Which importance score picks the best cubic operators

Example 1: methylphosphine with its C–P bond stretched to 4.05 Å, in 3-21G

Methylphosphine (CH₅P, SMILES CP), with its C–P bond stretched from 1.85 to 4.05 Å. Its nuclei are fixed at these points, in Å:
C 2.614 −0.131 0
P −1.424 0.183 0
H3 3.005 0.372 0.883
H4 2.936 −1.17 0
H5 3.005 0.372 −0.883
H6 −1.639 −0.763 1.003
H7 −1.639 −0.763 −1.003
We keep 14 electrons in 26 localized RHF/3-21G orbitals, and freeze 12 core electrons. Filled in Hartree–Fock: 1 = σ(C–P), 2 = σ(C–H3), 3 = σ(C–H4), 4 = σ(C–H5), 5 = sp(P), 6 = σ(P–H6), 7 = σ(P–H7). Empty: 8 = σ*(C–P), 9 = σ*(C–H3), 10 = σ*(C–H4), 11 = σ*(C–H5), 12 = σ*(P–H6), 13 = σ*(P–H7). Outer (empty, and beyond the valence shells): 14–17 = s, px, py, pz on C; 18–21 = s, px, py, pz on P; 22 = s on H3; 23 = s on H4; 24 = s on H5; 25 = s on H6; 26 = s on H7.

H is the Hamiltonian in these orbitals, defined by its integrals rounded to doubles, and E₀ is its lowest singlet energy, in this finite basis and not the continuum. Energies are in millihartree, measured from the Hartree–Fock energy, rounded to −379.31443 hartree. Hartree–Fock means the solution that our iterations reach, which need not be the lowest. Bounds are proved, rounding errors included, and other numbers are only computed. The bounds are rounded outwards, and the windows between them come from the printed numbers. A solve can stop short of its optimum, usually by under 0.1 millihartree, so two solves of the same program can differ slightly.

A lower bound L comes from a semidefinite program that writes H − L as a sum of squares, plus terms that vanish at this electron number and spin. The P, Q and G conditions supply the squares O†O in which O is a sum of terms a_p a_q (P), of terms a†_p a†_q (Q), or of terms a†_p a_q and a constant (G). The T2′ condition supplies (C + u)†(C + u) + (C + v)(C + v)†, whose three-body parts cancel. Here C is a sum of cubic terms a†_p a_q a_r, and u and v are sums of single annihilators. We use the doublet part of T2′, in which C has spin ½ and is a sum of terms E_pq a_r, where E_pq = a†_p↑ a_q↑ + a†_p↓ a_q↓. The dual program minimizes the energy over one- and two-electron density matrices that give the vanishing terms a zero mean and no allowed square a negative one. No real state need have these relaxed density matrices. A square's mean is a quadratic form in its coefficients, so each condition says that this form's matrix has no negative eigenvalue. To write it, we normal-order the terms with respect to Hartree–Fock, and count distinct products of spin-orbital operators as orthonormal.

An upper bound comes from a trial state, for which we try two or more choices of orbitals and starting point, suggested by a rough solve with T2′, and keep the most promising. Apart from the bound, we compute the state's second-order perturbation correction, from a random sample of its terms if there are too many to sum.

A selected-CI trial state of about 1 million determinants in natural orbitals gives E₀ ≤ −298.0, and second-order perturbation theory would lower its energy by 0.53. P, Q and G give E₀ ≥ −345.7, so the window between the bounds is 47.7 wide.

The whole T2′ matrix has rows for 26³ = 17576 index triples pqr. It gives E₀ ≥ −300.0, a window of 2.0. We now start from no triples, and add them in batches. In each round every score below proposes the remaining triples that it ranks highest, we solve with each proposal, and we keep the one that gains most. The batches' sizes are drawn at random, first as 2% to 4% of all triples and then as 45% to 90% of those that we have, and rounded to one figure. We stop once we have 97% of the whole matrix's gain, or when the next batch, before rounding, would take us past 70% of its triples. The triples pqr and prq go together, with the larger of their scores. We work out the scores with energies in hartree, and add 10⁻⁷ d_p d_q d_r to break ties. Here d_p is how far the trial state's occupation of p lies from Hartree–Fock's, and Γ_ps,qr = Σ_στ ⟨a†_pσ a†_sτ a_rτ a_qσ⟩ is the two-electron density matrix.
- least change: the least of d_p, d_q and d_r.
- product: d_p d_q d_r.
- occupied annihilators: how many of q and r are occupied in Hartree–Fock.
- exchange: the exchange integral (pq|qp) times d_r.
- discrepancy: the sum over s of the squared difference between the present relaxed Γ_ps,qr and the trial state's.
- weighted eigenvectors: the triple's diagonal element in the whole T2′ matrix at the present relaxed density matrices, times its squared coefficient in the ten lowest eigenvectors, each weighted by the size of its eigenvalue, and averaged over pqr and prq.
- random: a random number.

In order of the orbitals, d = 0.789, 0.029, 0.029, 0.029, 0.033, 0.032, 0.032, 0.769, 0.027, 0.027, 0.027, 0.033, 0.033, 0.002, 0.010, 0.004, 0.004, 0.006, 0.008, 0.007, 0.004, 0.003, 0.003, 0.003, 0.002, 0.002.

Before trying a change, we find the lowest and the fifth-lowest eigenvalue of the enlarged T2′ matrix at the present relaxed density matrices, in thousandths. A negative eigenvalue is a violation, and any above −0.05 is shown as 0. For each proposal we also give its two highest triples, and its commonest patterns. A pattern such as e†ff says that p is an empty valence orbital and q and r are filled, and o is outer.

Round 1, with a batch of at most 400 triples.
score | highest triples | patterns | lowest eigenvalue | fifth
least change | (1,1,1) (1,8,1) | f†fe 28%, e†fe 21%, f†ff 20% | −16.2 | −10.4
product | (1,1,1) (1,8,1) | f†fe 18%, e†fe 12% | −14.5 | −4.3
occupied annihilators | (1,1,1) (8,1,1) | o†ff 40%, f†ff 32%, e†ff 28% | −2.4 | 0
exchange | (3,3,1) (4,4,1) | o†fo 12%, o†eo 12%, o†fe 12% | −16.2 | −4.9
discrepancy | (1,12,8) (1,13,8) | e†ff 24%, f†ee 21%, f†ff 16% | −11.7 | −6.7
weighted eigenvectors | (8,1,1) (1,8,8) | f†ee 21%, e†ff 19%, f†fe 16% | −18.6 | −10.6
random | (15,12,2) (8,26,21) | o†fo 13% | 0 | 0
Gains (here and below, from the unrounded bounds), largest first: weighted eigenvectors 8.5, discrepancy 8.4, least change 5.5, exchange 1.8, product 0.79, occupied annihilators 0.02, random 0.00.
The best proposal makes 400 triples and gives E₀ ≥ −337.2, a window of 39.2.

Round 2, with a batch of at most 300 triples.
score | highest triples | patterns | lowest eigenvalue | fifth
least change | (1,5,5) (8,5,5) | f†fe 33%, f†ff 22%, e†fe 20% | −6.8 | −4.6
product | (13,8,1) (12,8,1) | f†fe 18%, f†ff 14%, e†fe 11% | −3.9 | −2.2
occupied annihilators | (20,1,1) (18,1,1) | o†ff 42%, f†ff 35%, e†ff 23% | −4.3 | −1.9
exchange | (3,3,1) (4,4,1) | o†fo 17%, o†eo 17%, o†fe 15% | −5.2 | −2.3
discrepancy | (2,5,2) (4,5,4) | f†eo 28%, o†ff 27%, f†ff 13% | −7.2 | −4.7
weighted eigenvectors | (8,10,1) (3,10,3) | f†eo 29%, o†ff 12%, f†fe 10% | −10.0 | −7.2
random | (25,21,13) (24,17,6) | o†eo 17%, o†oo 13% | −3.6 | −0.5
Gains, largest first: weighted eigenvectors 10.6, discrepancy 8.0, least change 3.5, exchange 3.1, occupied annihilators 2.5, product 1.4, random 0.68.
The best proposal makes 700 triples and gives E₀ ≥ −326.6, a window of 28.6.

Round 3, with a batch of at most 400 triples.
score | highest triples | patterns | lowest eigenvalue | fifth
least change | (13,8,1) (1,13,5) | f†fe 33%, f†ff 28%, e†fe 18% | −3.3 | −2.2
product | (13,8,1) (12,8,1) | f†fe 24%, f†ff 18%, e†fe 16% | −2.7 | −1.3
occupied annihilators | (17,1,1) (16,1,1) | o†ff 39%, f†ff 36%, e†ff 25% | −3.8 | −1.2
exchange | (3,8,3) (10,10,1) | o†fe 15%, o†fo 14%, o†eo 14% | −3.4 | −1.9
discrepancy | (13,6,1) (12,7,1) | o†ff 28%, f†eo 20%, e†ff 12% | −4.0 | −2.4
weighted eigenvectors | (1,14,1) (8,14,8) | f†eo 18%, f†oo 14%, o†ff 11% | −6.2 | −4.0
random | (1,7,3) (26,20,1) | o†fo 15%, o†oo 12%, o†eo 10% | −1.0 | −0.5
Gains, largest first: weighted eigenvectors 7.7, discrepancy 5.5, exchange 3.9, occupied annihilators 2.7, least change 1.6, random 1.2, product 0.77.
The best proposal makes 1099 triples and gives E₀ ≥ −318.8, a window of 20.8.

Round 4, with a batch of at most 900 triples.
score | highest triples | patterns | lowest eigenvalue | fifth
least change | (1,13,13) (8,13,13) | f†fe 32%, f†ff 26%, e†fe 17% | −1.9 | −1.5
product | (10,8,1) (9,8,1) | f†fe 16%, e†fe 14% | −3.3 | −2.2
occupied annihilators | (16,1,1) (6,5,1) | o†ff 53%, f†ff 26%, e†ff 21% | −2.3 | −1.3
exchange | (10,10,1) (26,26,1) | o†fo 23%, o†eo 20% | −3.5 | −2.5
discrepancy | (2,5,2) (4,5,4) | o†ff 21%, f†eo 20%, f†oo 17% | −2.8 | −1.6
weighted eigenvectors | (1,9,3) (1,11,3) | f†eo 18%, f†fe 13%, f†ff 12% | −5.4 | −3.6
random | (7,25,8) (3,17,4) | o†eo 13%, o†fo 12%, o†oo 10% | −1.1 | −0.6
Gains, largest first: weighted eigenvectors 8.4, discrepancy 7.3, exchange 6.6, occupied annihilators 4.5, product 2.4, random 1.6, least change 1.4.
The best proposal makes 1998 triples and gives E₀ ≥ −310.4, a window of 12.4.

Round 5, with a batch of at most 2000 triples.
score | highest triples | patterns | lowest eigenvalue | fifth
least change | (1,13,12) (12,13,1) | f†fe 18%, e†fe 15% | −1.4 | −0.9
product | (20,8,1) (17,8,1) | e†fo 14%, f†fo 14%, o†fe 12% | −2.2 | −1.2
occupied annihilators | (1,6,6) (1,7,7) | o†ff 24%, e†fo 14%, f†fo 14% | −1.8 | −1.1
exchange | (26,26,1) (25,25,1) | o†fo 19%, o†eo 17%, f†fo 10% | −2.1 | −1.6
discrepancy | (21,5,5) (25,7,5) | f†eo 20%, o†ff 17%, f†oo 17% | −1.9 | −1.1
weighted eigenvectors | (12,20,12) (13,20,13) | f†fo 12%, o†fe 11% | −3.0 | −2.5
random | (25,14,10) (9,26,7) | o†fo 16%, o†oo 13%, o†eo 13% | −1.0 | −0.6
Gains, largest first: weighted eigenvectors 6.4, exchange 5.7, discrepancy 4.2, occupied annihilators 3.4, product 2.6, random 1.7, least change 1.6.
The best proposal makes 3997 triples and gives E₀ ≥ −304.1, a window of 6.1.

Round 6, with a batch of at most 3000 triples.
score | highest triples | patterns | lowest eigenvalue | fifth
least change | (1,13,4) (4,13,1) | f†fo 9.6% | −0.5 | −0.4
product | (24,8,1) (1,5,3) | f†fo 11% | −0.5 | −0.3
occupied annihilators | (1,5,3) (3,5,1) | f†fo 21%, e†fo 19%, o†fe 17% | −0.7 | −0.5
exchange | (23,23,8) (6,25,1) | o†eo 14%, o†fo 14%, o†fe 11% | −1.1 | −0.8
discrepancy | (10,5,4) (13,7,3) | f†oo 24%, f†eo 20%, o†ff 13% | −1.0 | −0.8
weighted eigenvectors | (10,16,10) (3,16,3) | o†fo 14%, o†eo 13%, e†fo 11% | −1.3 | −1.1
random | (6,17,13) (17,7,5) | o†fo 16%, o†oo 15%, o†eo 15% | −0.6 | −0.4
Gains, largest first: weighted eigenvectors 3.7, exchange 3.3, discrepancy 2.7, occupied annihilators 1.8, random 1.4, least change 0.98, product 0.75.
The best proposal makes 6996 triples and gives E₀ ≥ −300.4, a window of 2.4.

So 40% of the triples gain 45.3 of the possible 45.7, or 99%.

Example 2: methylborane with its C–H5 bond stretched to 1.75 Å, in 3-21G

The definitions and methods carry over from above, with every symbol now referring to this example.

Methylborane (CH₅B, SMILES CB), with its C–H5 bond stretched from 1.09 to 1.75 Å. Its nuclei are fixed at these points, in Å:
C −0.011 −0.048 −0.665
B 0.005 −0.015 0.899
H3 0.485 −0.913 −1.098
H4 −1.057 −0.112 −0.972
H5 0.63 1.396 −1.418
H6 0.046 −1.013 1.51
H7 −0.066 1.004 1.47
We keep 12 electrons in 26 localized RHF/3-21G orbitals, and freeze 4 core electrons. Filled in Hartree–Fock: 1 = σ(C–B), 2 = σ(C–H3), 3 = σ(C–H4), 4 = σ(C–H5), 5 = σ(B–H6), 6 = σ(B–H7). Empty: 7 = σ*(C–B), 8 = σ*(C–H3), 9 = σ*(C–H4), 10 = σ*(C–H5), 11 = p(B), 12 = σ*(B–H6), 13 = σ*(B–H7). Outer (empty, and beyond the valence shells): 14–17 = s, px, py, pz on C; 18–21 = s, px, py, pz on B; 22 = s on H3; 23 = s on H4; 24 = s on H5; 25 = s on H6; 26 = s on H7.

Energies are in millihartree, measured from the Hartree–Fock energy, rounded to −64.97307 hartree.

A selected-CI trial state of about 1.5 million determinants in localized orbitals gives E₀ ≤ −195.3, and second-order perturbation theory would lower its energy by 0.64. P, Q and G give E₀ ≥ −246.8, so the window between the bounds is 51.5 wide.

The whole T2′ matrix has rows for 26³ = 17576 index triples pqr. It gives E₀ ≥ −197.5, a window of 2.2. We now start from no triples, and add them in batches.
- median change: the median of d_p, d_q and d_r.
- integrals: the sum of (pq|sr)² over s ≠ r.

In order of the orbitals, d = 0.030, 0.030, 0.031, 0.122, 0.028, 0.027, 0.022, 0.023, 0.023, 0.115, 0.014, 0.018, 0.018, 0.001, 0.004, 0.003, 0.004, 0.003, 0.001, 0.004, 0.004, 0.003, 0.003, 0.001, 0.003, 0.003.

Round 1, with a batch of at most 600 triples.
score | highest triples | patterns | lowest eigenvalue | fifth
least change | (4,4,4) (4,10,4) | f†ff 36%, f†fe 28%, e†ff 14% | −10.9 | −6.7
median change | (4,4,4) (4,10,4) | f†fe 15%, f†fo 13%, e†fe 10% | −5.7 | −3.8
product | (4,4,4) (4,10,4) | f†fe 31%, e†fe 22%, e†ff 15% | −11.5 | −6.7
occupied annihilators | (4,4,4) (10,4,4) | e†ff 42%, f†ff 36%, o†ff 22% | −14.1 | −8.0
integrals | (24,24,10) (24,24,4) | e†eo 12%, o†oo 10%, f†fo 10% | −5.2 | −3.6
discrepancy | (2,11,2) (6,11,6) | e†ff 37%, f†ee 31%, f†fe 15% | −20.5 | −12.1
Gains (here and below, from the unrounded bounds), largest first: discrepancy 12.3, occupied annihilators 10.8, least change 2.6, integrals 2.6, product 2.2, median change 0.90.
The best proposal makes 600 triples and gives E₀ ≥ −234.5, a window of 39.2.

Round 2, with a batch of at most 400 triples.
score | highest triples | patterns | lowest eigenvalue | fifth
least change | (10,10,4) (10,10,10) | f†ff 37%, f†fe 35%, e†fe 20% | −5.9 | −3.6
median change | (3,4,4) (1,4,4) | f†fe 16%, e†fe 15%, f†fo 13% | −5.1 | −2.8
product | (10,10,4) (10,10,10) | f†fe 38%, e†fe 34%, f†ff 17% | −6.3 | −3.6
occupied annihilators | (3,4,4) (1,4,4) | o†ff 55%, f†ff 37% | −4.5 | −2.3
integrals | (24,24,10) (24,24,4) | e†eo 16%, f†fo 12%, e†fe 12% | −3.8 | −2.5
discrepancy | (9,4,4) (7,4,4) | o†ff 37%, f†eo 31% | −4.3 | −3.4
Gains, largest first: discrepancy 7.7, occupied annihilators 7.3, integrals 6.1, least change 4.0, median change 3.8, product 3.8.
The best proposal makes 999 triples and gives E₀ ≥ −226.8, a window of 31.5.

Round 3, with a batch of at most 500 triples.
score | highest triples | patterns | lowest eigenvalue | fifth
least change | (10,10,4) (3,4,4) | f†fe 40%, e†fe 26%, f†ff 24% | −6.0 | −3.7
median change | (3,4,4) (1,4,4) | f†fo 20%, f†fe 16%, e†fe 10% | −4.4 | −2.5
product | (10,10,4) (3,4,4) | e†fe 36%, f†fe 30%, e†ee 12% | −6.0 | −3.5
occupied annihilators | (3,4,4) (1,4,4) | o†ff 63%, f†ff 24% | −3.5 | −2.1
integrals | (24,24,10) (24,24,4) | e†eo 15%, o†oo 12%, f†fo 11% | −3.8 | −2.6
discrepancy | (3,20,11) (22,4,1) | o†ff 38%, f†eo 23%, f†fe 16% | −5.1 | −2.9
Gains, largest first: discrepancy 8.1, integrals 7.7, occupied annihilators 7.3, least change 5.4, median change 4.3, product 4.1.
The best proposal makes 1498 triples and gives E₀ ≥ −218.7, a window of 23.4.

Round 4, with a batch of at most 700 triples.
score | highest triples | patterns | lowest eigenvalue | fifth
least change | (3,4,4) (3,10,4) | e†fe 34%, f†fe 34%, f†ff 15% | −4.2 | −3.0
median change | (3,4,4) (1,4,4) | f†fo 33%, f†fe 12%, e†fo 11% | −2.6 | −1.7
product | (3,4,4) (1,4,4) | f†fe 25%, e†fe 24%, e†ee 16% | −3.5 | −2.3
occupied annihilators | (3,4,4) (1,4,4) | f†fe 32%, e†fe 24%, o†ff 18% | −3.1 | −2.2
integrals | (24,24,10) (24,24,4) | e†eo 15%, o†eo 15%, o†oo 11% | −3.2 | −2.1
discrepancy | (24,1,1) (25,4,1) | f†eo 22%, o†ff 16%, f†oo 14% | −3.6 | −2.2
Gains, largest first: integrals 6.9, discrepancy 5.9, occupied annihilators 4.5, least change 4.3, median change 3.6, product 3.5.
The best proposal makes 2198 triples and gives E₀ ≥ −211.8, a window of 16.5.

Round 5, with a batch of at most 1000 triples.
score | highest triples | patterns | lowest eigenvalue | fifth
least change | (3,4,4) (3,10,4) | e†fe 35%, f†fe 29%, e†ee 17% | −3.4 | −2.4
median change | (3,4,4) (1,4,4) | f†fo 36%, f†fe 14% | −2.6 | −1.7
product | (3,4,4) (1,4,4) | f†fe 29%, e†fe 23%, e†ee 11% | −3.3 | −2.2
occupied annihilators | (3,4,4) (1,4,4) | f†fe 30%, e†fe 26%, o†ff 12% | −3.0 | −2.1
integrals | (15,9,8) (14,17,17) | o†oo 16%, o†fo 14%, o†eo 14% | −2.0 | −1.1
discrepancy | (18,6,2) (14,5,2) | f†eo 24%, f†oo 17%, f†fe 12% | −3.3 | −2.1
Gains, largest first: discrepancy 5.5, occupied annihilators 4.7, integrals 4.1, least change 3.7, product 3.7, median change 3.6.
The best proposal makes 3198 triples and gives E₀ ≥ −206.3, a window of 11.0.

Round 6, with a batch of at most 2000 triples.
score | highest triples | patterns | lowest eigenvalue | fifth
least change | (3,4,4) (3,10,1) | e†fe 18%, e†ee 13%, e†fo 11% | −2.3 | −1.7
median change | (3,4,4) (2,4,4) | f†fo 41%, e†fo 13%, o†fe 10% | −1.6 | −1.2
product | (3,4,4) (2,4,4) | e†fe 18%, e†ee 13%, e†fo 12% | −2.4 | −1.6
occupied annihilators | (3,4,4) (2,4,4) | f†fo 32%, e†fo 21%, o†fe 18% | −2.0 | −1.5
integrals | (15,9,8) (14,17,17) | o†eo 14%, o†oo 14%, o†fo 13% | −2.0 | −1.5
discrepancy | (7,9,2) (3,15,8) | f†eo 21%, e†fe 14%, o†fe 14% | −2.5 | −1.8
Gains, largest first: integrals 5.4, discrepancy 5.1, least change 4.2, occupied annihilators 4.1, product 3.3, median change 2.7.
The best proposal makes 5197 triples and gives E₀ ≥ −201.0, a window of 5.7.

Round 7, with a batch of at most 4000 triples.
score | highest triples | patterns | lowest eigenvalue | fifth
least change | (3,10,1) (3,10,2) | e†fo 11%, e†eo 10% | −1.4 | −1.1
median change | (5,4,4) (6,4,4) | e†fo 17%, f†fo 17%, o†fe 16% | −1.5 | −1.1
product | (5,4,4) (6,4,4) | e†fo 17%, o†fe 16%, f†fo 15% | −1.5 | −1.2
occupied annihilators | (5,4,4) (6,4,4) | o†fo 28%, e†fo 22%, o†fe 20% | −1.5 | −1.1
integrals | (25,25,9) (14,16,13) | o†eo 15%, o†fo 13%, o†oo 12% | −1.4 | −1.0
discrepancy | (7,9,2) (3,23,8) | o†fe 16%, f†oo 16%, f†eo 13% | −1.6 | −1.2
Gains, largest first: discrepancy 2.8, product 2.6, integrals 2.6, median change 2.4, occupied annihilators 2.4, least change 2.3.
The best proposal makes 9197 triples and gives E₀ ≥ −198.2, a window of 2.9.

So 52% of the triples gain 48.6 of the possible 49.3, or 99%.

Example 3: the molecule C₂H₆BF (SMILES BCCF) with its B–H5 and B–H6 bonds stretched to 1.35 Å, in the valence orbitals of 6-31G

The definitions and methods carry over from above, with every symbol now referring to this example.

The molecule C₂H₆BF (SMILES BCCF, with its heavy atoms numbered from the left), with its B–H5 and B–H6 bonds stretched from 1.17 to 1.35 Å. Its nuclei are fixed at these points, in Å:
B 0.158 2.044 0
C2 −0.478 0.613 0
C3 0.495 −0.555 0
F −0.188 −1.755 0
H5 1.497 2.214 0
H6 −0.662 3.117 0
H7 −1.142 0.509 −0.865
H8 −1.142 0.509 0.865
H9 1.124 −0.561 0.896
H10 1.124 −0.561 −0.896
We keep 24 electrons in 22 localized RHF/6-31G valence orbitals, freeze 8 core electrons and leave out everything beyond the span of the intrinsic atomic orbitals (built on a minimal ANO-RCC basis). Filled in Hartree–Fock: 1 = σ(B–C2), 2 = σ(B–H5), 3 = σ(B–H6), 4 = σ(C2–C3), 5 = σ(C2–H7), 6 = σ(C2–H8), 7 = σ(C3–F), 8 = σ(C3–H9), 9 = σ(C3–H10), 10 = s(F), 11 = pz(F), 12 = p(F). Empty: 13 = pz(B), 14 = σ*(B–C2), 15 = σ*(B–H5), 16 = σ*(B–H6), 17 = σ*(C2–C3), 18 = σ*(C2–H7), 19 = σ*(C2–H8), 20 = σ*(C3–F), 21 = σ*(C3–H9), 22 = σ*(C3–H10).

Energies are in millihartree, measured from the Hartree–Fock energy, rounded to −203.23739 hartree.

A selected-CI trial state of about 1 million determinants in localized orbitals gives E₀ ≤ −199.4, and second-order perturbation theory would lower its energy by 0.36. P, Q and G give E₀ ≥ −276.1, so the window between the bounds is 76.7 wide.

The whole T2′ matrix has rows for 22³ = 10648 index triples pqr. It gives E₀ ≥ −201.4, a window of 2.0. We now start from no triples, and add them in batches.
- integrals: the sum of (pq|sr)² over s ≠ r.
- weighted eigenvectors: the triple's diagonal element in the whole T2′ matrix at the present relaxed density matrices, times its squared coefficient in the ten lowest eigenvectors, each weighted by the size of its eigenvalue, and averaged over pqr and prq.
- random: a random number.

In order of the orbitals, d = 0.024, 0.031, 0.031, 0.026, 0.025, 0.025, 0.024, 0.023, 0.023, 0.003, 0.002, 0.002, 0.012, 0.020, 0.028, 0.028, 0.027, 0.023, 0.023, 0.029, 0.024, 0.024.

A pattern such as e†ff says that p is an empty valence orbital and q and r are filled.

Round 1, with a batch of at most 400 triples.
score | highest triples | patterns | lowest eigenvalue | fifth
product | (3,3,3) (2,3,3) | f†fe 30%, f†ff 23%, e†fe 16% | −11.5 | −7.6
occupied annihilators | (3,3,3) (2,3,3) | f†ff 55%, e†ff 45% | −5.9 | −2.2
integrals | (10,20,10) (11,20,11) | f†ff 28%, f†fe 27%, e†fe 22% | −11.3 | −8.2
discrepancy | (10,13,10) (12,13,12) | e†ff 35%, f†ee 27%, f†fe 20% | −13.7 | −2.7
weighted eigenvectors | (6,19,19) (5,18,18) | e†ff 47%, f†ee 43% | −25.1 | −13.7
random | (21,19,10) (17,19,5) | e†fe 28%, f†fe 24%, f†ff 16% | −1.0 | 0
Gains (here and below, from the unrounded bounds), largest first: weighted eigenvectors 27.9, integrals 10.2, discrepancy 3.0, product 2.6, occupied annihilators 1.5, random 0.02.
The best proposal makes 399 triples and gives E₀ ≥ −248.1, a window of 48.7.

Round 2, with a batch of at most 200 triples.
score | highest triples | patterns | lowest eigenvalue | fifth
product | (2,3,3) (3,2,2) | e†fe 30%, f†fe 22%, f†ff 20% | −6.6 | −5.1
occupied annihilators | (2,3,3) (3,2,2) | e†ff 54%, f†ff 46% | −6.9 | −3.9
integrals | (10,20,10) (11,20,11) | f†fe 29%, f†ff 28%, e†fe 23% | −6.4 | −5.5
discrepancy | (22,6,5) (21,6,5) | f†ff 31%, f†fe 26%, e†ff 25% | −8.0 | −4.4
weighted eigenvectors | (16,16,3) (3,15,15) | f†ee 39%, e†ff 37%, f†ff 10% | −9.5 | −8.5
random | (10,14,4) (21,21,7) | f†fe 36%, e†fe 26%, f†ff 14% | −2.9 | −1.9
Gains, largest first: weighted eigenvectors 13.0, integrals 11.0, discrepancy 5.5, product 4.4, occupied annihilators 2.5, random 1.7.
The best proposal makes 599 triples and gives E₀ ≥ −235.1, a window of 35.7.

Round 3, with a batch of at most 500 triples.
score | highest triples | patterns | lowest eigenvalue | fifth
product | (2,3,3) (3,2,2) | f†fe 35%, e†fe 20%, f†ff 14% | −8.0 | −5.9
occupied annihilators | (2,3,3) (3,2,2) | f†ff 57%, e†ff 43% | −4.4 | −3.7
integrals | (10,20,10) (11,20,11) | f†fe 32%, f†ff 25%, e†fe 23% | −10.2 | −8.4
discrepancy | (10,13,10) (12,13,12) | e†ff 29%, f†ff 26%, f†ee 22% | −9.4 | −7.2
weighted eigenvectors | (21,21,8) (22,22,9) | e†ff 40%, f†ee 26%, e†ee 16% | −15.4 | −10.7
random | (15,21,9) (3,2,2) | f†fe 27%, e†fe 23%, f†ff 20% | −4.6 | −3.2
Gains, largest first: integrals 14.6, weighted eigenvectors 12.8, discrepancy 7.7, product 4.3, random 3.5, occupied annihilators 3.4.
The best proposal makes 1099 triples and gives E₀ ≥ −220.5, a window of 21.1.

Round 4, with a batch of at most 600 triples.
score | highest triples | patterns | lowest eigenvalue | fifth
product | (2,3,3) (3,2,2) | f†fe 35%, e†fe 23%, e†ff 14% | −8.9 | −5.9
occupied annihilators | (2,3,3) (3,2,2) | f†ff 57%, e†ff 43% | −9.8 | −4.6
integrals | (18,18,16) (12,11,11) | e†fe 35%, f†fe 28%, f†ff 18% | −12.6 | −9.7
discrepancy | (20,3,2) (17,3,2) | f†ee 40%, e†ff 34%, f†ff 11% | −12.7 | −6.8
weighted eigenvectors | (3,9,3) (9,21,21) | f†ee 28%, e†ff 24%, f†ff 13% | −16.8 | −13.9
random | (3,22,9) (6,12,3) | f†fe 27%, e†fe 22%, e†ff 16% | −4.2 | −1.6
Gains, largest first: weighted eigenvectors 6.9, integrals 5.8, discrepancy 4.1, occupied annihilators 3.0, product 2.4, random 2.0.
The best proposal makes 1699 triples and gives E₀ ≥ −213.6, a window of 14.2.

Round 5, with a batch of at most 800 triples.
score | highest triples | patterns | lowest eigenvalue | fifth
product | (3,20,3) (20,3,3) | f†fe 32%, e†fe 31%, f†ff 11% | −2.4 | −1.3
occupied annihilators | (20,3,3) (20,2,2) | f†ff 56%, e†ff 44% | −1.7 | −1.1
integrals | (18,18,16) (12,11,11) | e†fe 38%, f†fe 35%, e†ee 14% | −3.4 | −2.6
discrepancy | (7,13,7) (10,13,10) | e†ff 41%, f†ee 36%, f†fe 12% | −1.5 | −1.1
weighted eigenvectors | (16,15,3) (1,2,2) | e†fe 25%, f†fe 20%, e†ff 16% | −3.8 | −3.2
random | (4,6,1) (11,6,2) | f†fe 30%, e†fe 24%, f†ff 16% | −1.0 | −0.7
Gains, largest first: weighted eigenvectors 6.9, integrals 5.2, discrepancy 3.7, occupied annihilators 3.2, product 1.6, random 1.6.
The best proposal makes 2499 triples and gives E₀ ≥ −206.7, a window of 7.3.

Round 6, with a batch of at most 2000 triples.
score | highest triples | patterns | lowest eigenvalue | fifth
product | (20,3,3) (20,2,2) | f†fe 32%, e†fe 27%, f†ff 14% | −1.4 | −1.1
occupied annihilators | (20,3,3) (20,2,2) | f†ff 60%, e†ff 40% | −1.4 | −1.0
integrals | (12,11,11) (11,12,12) | f†fe 34%, e†fe 33%, f†ff 14% | −1.8 | −1.5
discrepancy | (14,4,2) (11,20,13) | e†ff 41%, f†ee 31%, f†fe 17% | −1.1 | −1.0
weighted eigenvectors | (9,8,7) (22,21,7) | f†fe 21%, e†fe 21%, e†ff 16% | −2.3 | −1.9
random | (5,16,6) (6,16,3) | f†fe 31%, e†fe 23%, f†ff 19% | −1.0 | −0.8
Gains, largest first: weighted eigenvectors 3.9, integrals 3.3, discrepancy 3.2, occupied annihilators 2.5, random 1.8, product 1.7.
The best proposal makes 4498 triples and gives E₀ ≥ −202.9, a window of 3.5.

So 42% of the triples gain 73.2 of the possible 74.7, or 98%.